Enclosing the natural occupation numbers of methyllithium

Methyllithium, H₃CLi, has C–Li in that order along the threefold axis z, and one H in the yz plane. It has C–H = 1.11 Å, C–Li = 1.97 Å and ∠HCLi = 113°. Ĥ is the Coulomb Hamiltonian of 8 electrons (4 more are frozen) in 8 orbitals: 3a₁² 1e⁴ 4a₁² of Hartree–Fock (RHF) in cc-pVDZ, and the span of their 4 most occupied MP2 natural virtuals. Its rounded integrals define a finite-basis problem, not the continuum one. Energies are in mEh, with totals counted from E(RHF) = −47.021 Eh. The Fock levels are 3a₁ −818 (53% on C), 1e −447 (52% on C), 4a₁ −284 (78% on C), 5a₁ 579, 2e 655 (52% on H) and 6a₁ 700. Percentages are uncertified weights of orbitals on sets of like atoms and, below, of vectors in excitations i → a of the RHF determinant (only the largest are listed).

ψ is the lowest of 924 ¹A′ states (in Cs), and n₁ ≥ … ≥ n₈ are the eigenvalues of its spin-summed one-electron density matrix. Given sharp floors L under its energy and β under the next level, bound them from the energies E and occupations of trial states φ: Ritz vectors in the Hartree–Fock determinant's Krylov spaces. Bounds are rounded outwards. Widths are taken from the printed bounds; other table entries, intermediate steps and diagnostics use unrounded values.

As an exception, sums of occupations come from their rounded bounds. The margin (±) from Weyl's inequality is rounded up.

The second ¹A′ level (93% 4a₁ → 2e), rounded down, is β = 494. A verified Cholesky factorization of Ĥ − β plus a rank-one term proves that only ψ lies below it (this step needs the whole matrix, and is not timed below). A converged Temple bound gives L ≈ −83.013. By Eckart, the angle between φ and ψ has sin²θ ≤ (E − L)/(β − L). Half of any orbital's occupation is a probability, sin²α, and no measurement separates two states by more than their angle, so α moves by at most θ. By min–max this holds for each n_k.

Krylov 4 lies 0.42197 above L, so θ ≤ arcsin √(0.42197/577.013) ≈ 0.02705. Its n₅ = 0.0263 has α = 0.1150, so ψ's lies between 2 sin²(0.1150 − θ) and 2 sin²(0.1150 + θ), in [0.015, 0.041]. Its n₄ = 1.9711 has α = 1.4503, so ψ's lies between 2 sin²(1.4503 − θ) and 2 sin²(1.4503 + θ), in [1.956, 1.983]. Weyl's inequality with the trace distance gives only n₅ = 0.0263 ± 0.0541, which does not even prove it positive. The last column divides by the uncertified true n₅ = 0.0284.
φ | dimension | ms to find φ | E − L | θ ≤ | true θ (uncertified) | n₄ of φ | of ψ | n₅ of φ | of ψ | width/n₅
RHF | 1 | <0.1 | 83.0 | 0.390 | 0.22 | 2 | [1.712, 2] | 0 | [0, 0.288] | 10
Krylov 2 | 2 | 1 | 7.87 | 0.118 | 0.068 | 1.9811 | [1.909, 2] | 0.0182 | [0, 0.090] | 3.2
Krylov 4 | 4 | 2 | 0.422 | 0.0271 | 0.016 | 1.9711 | [1.956, 1.983] | 0.0263 | [0.015, 0.041] | 0.92
Krylov 6 | 6 | 3 | 0.0260 | 0.00672 | 0.0043 | 1.9692 | [1.9658, 1.9725] | 0.0279 | [0.0248, 0.0312] | 0.23
Krylov 8 | 8 | 4 | 0.00112 | 0.00140 | 0.0010 | 1.9690 | [1.9682, 1.9697] | 0.0283 | [0.0276, 0.0290] | 0.049

With Krylov 8's θ ≤ 0.00140:
occupation | φ's natural orbital | in φ | α | in ψ
n₁ | 99% 3a₁ | 1.9834 | 1.4795 | [1.9828, 1.9839]
n₂, n₃ | 100% 1e | 1.9756 | 1.4602 | [1.9750, 1.9763]
n₄ | 99% 4a₁ | 1.9690 | 1.4459 | [1.9682, 1.9697]
n₅ | 99% 5a₁ | 0.0283 | 0.1193 | [0.0276, 0.0290]
n₆, n₇ | 100% 2e | 0.0236 | 0.1089 | [0.0230, 0.0243]
n₈ | 99% 6a₁ | 0.0208 | 0.1023 | [0.0202, 0.0215]

The weak occupations, from n₅ on, add up to [0.0938, 0.0991], while 8 less the others gives [0.0938, 0.0990]. Between 0.02 and 1.98, a common rule for choosing active orbitals, lie n₂ to n₈, and provably no others. Lowering L by 0.1 would widen n₅ to [0.022, 0.035], by 1 to [0.012, 0.052] and by 10 to [0, 0.123].

Varying C–Li, with new orbitals, Krylov 8 gives:
C–Li | E − L | β − L | θ ≤ | n₄ of φ | of ψ | n₅ of φ | of ψ
1.70 Å | 0.00135 | 576 | 0.00154 | 1.9716 (4a₁) | [1.9709, 1.9724] | 0.0240 (5a₁) | [0.0233, 0.0247]
1.97 Å | 0.00112 | 577 | 0.00140 | 1.9690 (4a₁) | [1.9682, 1.9697] | 0.0283 (5a₁) | [0.0276, 0.0290]
2.30 Å | 0.00154 | 493 | 0.00177 | 1.9603 (4a₁) | [1.9592, 1.9613] | 0.0381 (5a₁) | [0.0371, 0.0392]
2.70 Å | 0.00522 | 394 | 0.00365 | 1.9412 (4a₁) | [1.9386, 1.9437] | 0.0579 (5a₁) | [0.0555, 0.0604]
3.20 Å | 0.0395 | 300 | 0.0115 | 1.8991 (4a₁) | [1.888, 1.909] | 0.1005 (5a₁) | [0.090, 0.111]

So n₅ rises at each step from 1.70 Å to 3.20 Å.